Lower bounds from spin-reflection positivity for a C₁₂H₁₂ hydrocarbon with one hexagon in the Pariser–Parr–Pople model

The molecule is C₁₂H₁₂, with the SMILES C=CC=Cc1ccccc1C=C. Its 12 carbons, numbered in that order, have one π orbital each, and the 12 bonds are 1–2–…–12 and 5–10. The Hamiltonian is H = −Σ tᵢⱼhᵢⱼ + U Σ nᵢ↑nᵢ↓ + Σ Vᵢⱼ(nᵢ − 1)(nⱼ − 1), where hᵢⱼ = Σσ (c†ᵢσ cⱼσ + h.c.) hops along a bond. The hopping tᵢⱼ is 2.6 eV on 1–2, 3–4 and 11–12, 2.2 eV on 2–3, 4–5 and 10–11, and 2.4 eV on the other bonds, with U = 11.26 eV. The geometry is idealized as flat, with bonds of 1.4 Å, regular rings, radial bonds from the rings and 120° angles in the chains; 1–2–3–4, 2–3–4–5, 3–4–5–10 and 5–10–11–12 are trans. The last sum has each pair of atoms once. At r Å apart, Vᵢⱼ is Ohno's form U/√(1 + (Ur/14.4)²) rounded to 0.01 eV, which at the shortest distances gives 7.59 eV at 1.40 Å, 5.25 eV at 2.425 Å and 4.68 eV at 2.80 Å.

E(M) is the lowest energy of this finite lattice model with 12 π electrons and Sᶻ = M, that is, with total spin at least M. We certify these energies and the spin gap.

Bounds are rounded outwards (lower ones down, upper ones up), unless marked ≈. Differences and percentages come from the printed numbers.

Atoms 1, 3, 5, 7, 9 and 11 form one sublattice, against six in the other, and we start from half the difference, M = 0. Exchange particles and holes for the down spins, with a sign on one sublattice. A state becomes a 924×924 matrix W, indexed by the occupations a of six up electrons and b of six down holes. H acts as L(W) = TW + WT + D∘W, where T is the spinless hopping, ∘ multiplies entries, and D(a, b) = ½Σᵢⱼ Vᵢⱼ(aᵢ − bᵢ)(aⱼ − bⱼ) with Vᵢᵢ = 11.26 eV. Moving one electron from atom 1 to 2 costs D = 11.26 − 7.59 = 3.67 eV. The matrix V has no eigenvalue below 1.65 eV, so the cross term −a·Vb is minus a Gram matrix.

Replacing a Hermitian W by |W| can't raise that term and changes no other, so some lowest state has W₀ ⪰ 0 (Lieb). If W ≻ 0 and L(W) ⪰ eW, then E(0) tr(W₀W) = tr(W₀L(W)) ≥ e tr(W₀W). This matrix form of Barta's bound needs only 924×924 factorizations for 853,776 amplitudes. The Hückel levels are ±5.3445, ±4.0248, ±3.4005, ±2.8040, ±1.9031 and ±1.2450 eV. W = 1 has L(W) = 2T, so the lowest six give e ≈ 2×(−18.7219) = −37.4438 eV. The best determinant found gives −25.33168 eV and a converged Lanczos vector −27.09763 eV. Errors below are measured from the latter, as shares of the correlation energy between the two, 1.76595 eV.

The matrix exp(−βT) is a projected spin-density-wave state, and multiplying its entries by exp(−gD), a Jastrow factor, keeps it positive (β and g are in 1/eV). With tr W² = 1 and δ = 10⁻⁷ added to the diagonal, the largest e and the Rayleigh quotient bracket E(0) (a dash is below −100):

β | g = 0 | g = 0.02 | g = 0.05 | g = 0.07 | g = 0.1
0.3 | [−34.8, −23.8] | [−29.5, −23.4] | [−28.9, −22.7] | [−29.2, −22.1] | [−29.8, −21.0]
0.5 | [–, −25.7] | [−73, −25.9] | [−30.5, −26.0] | [−27.95, −25.9] | [−28.6, −25.3]
0.7 | [–, −25.7] | [–, −26.27] | [−47, −26.73] | [−30.0, −26.81] | [−28.7, −26.62]
1.5 | [–, −25.2] | [–, −25.9] | [−81, −26.67] | [−64, −26.91] | [−49, −26.96]
3 | [–, −25.1] | [–, −25.9] | [–, −26.63] | [–, −26.88] | [–, −26.95]
10 | [–, −25.1] | [–, −25.9] | [–, −26.63] | [–, −26.88] | [–, −26.94]

The best lower bound here, at β = 0.5 and g = 0.07, errs by 48%, and the best upper bound, at β = 1.5 and g = 0.1, by 7.8%. The latter state's own lower bound is worse than that of W = 1. Lanczos vectors grown from W = 1 needn't be positive, so δ is tuned for their lower bounds.

steps | least eigenvalue of W | δ | E(0) ≥ | error | E(0) ≤ | error
4 | −0.05 | 0.1 | −32.12 | 284% | −20.301 | 385%
8 | −0.01 | 0.1 | −28.41 | 74% | −26.431 | 38%
12 | −0.003 | 0.03 | −29.79 | 152% | −27.074 | 1.3%
16 | −5×10⁻⁴ | 0.01 | −29.84 | 155% | −27.09691 | 0.041%
24 | −10⁻⁵ | 10⁻⁴ | −27.32 | 13% | −27.09762 | 0.00057%

After 80 Lanczos steps, W's eigenvalues begin 0.931, 0.186, 0.159, 0.139 and 0.106, and 54 of the 924 are below 10⁻⁷. With δ = 10⁻⁹ it proves −27.09764 ≤ E(0) ≤ −27.09763 eV, in 11 s. Other sectors go the same way.

M | size of W | free electrons | E(M) ≥ | E(M) ≤ | E(M) − E(M − 1)
0 | 924 | −37.4438 | −27.0977 | −27.0976 | –
1 | 792 | −34.9538 | −24.8258 | −24.8257 | [2.2718, 2.2720]
2 | 495 | −31.1476 | −21.7329 | −21.7328 | [3.0928, 3.0930]
3 | 220 | −25.5396 | −17.5280 | −17.5278 | [4.2048, 4.2051]
4 | 66 | −18.7386 | −12.6120 | −12.6118 | [4.9158, 4.9162]
5 | 12 | −10.6890 | −7.1391 | −7.1390 | [5.4727, 5.4730]
6 | 1 | 0.0000 | 0.0000 | 0.0000 | [7.1390, 7.1391]

So the ground state is a singlet, and the lowest state of higher spin is 2.2718 to 2.2720 eV above it, against 2.4900 eV for free electrons.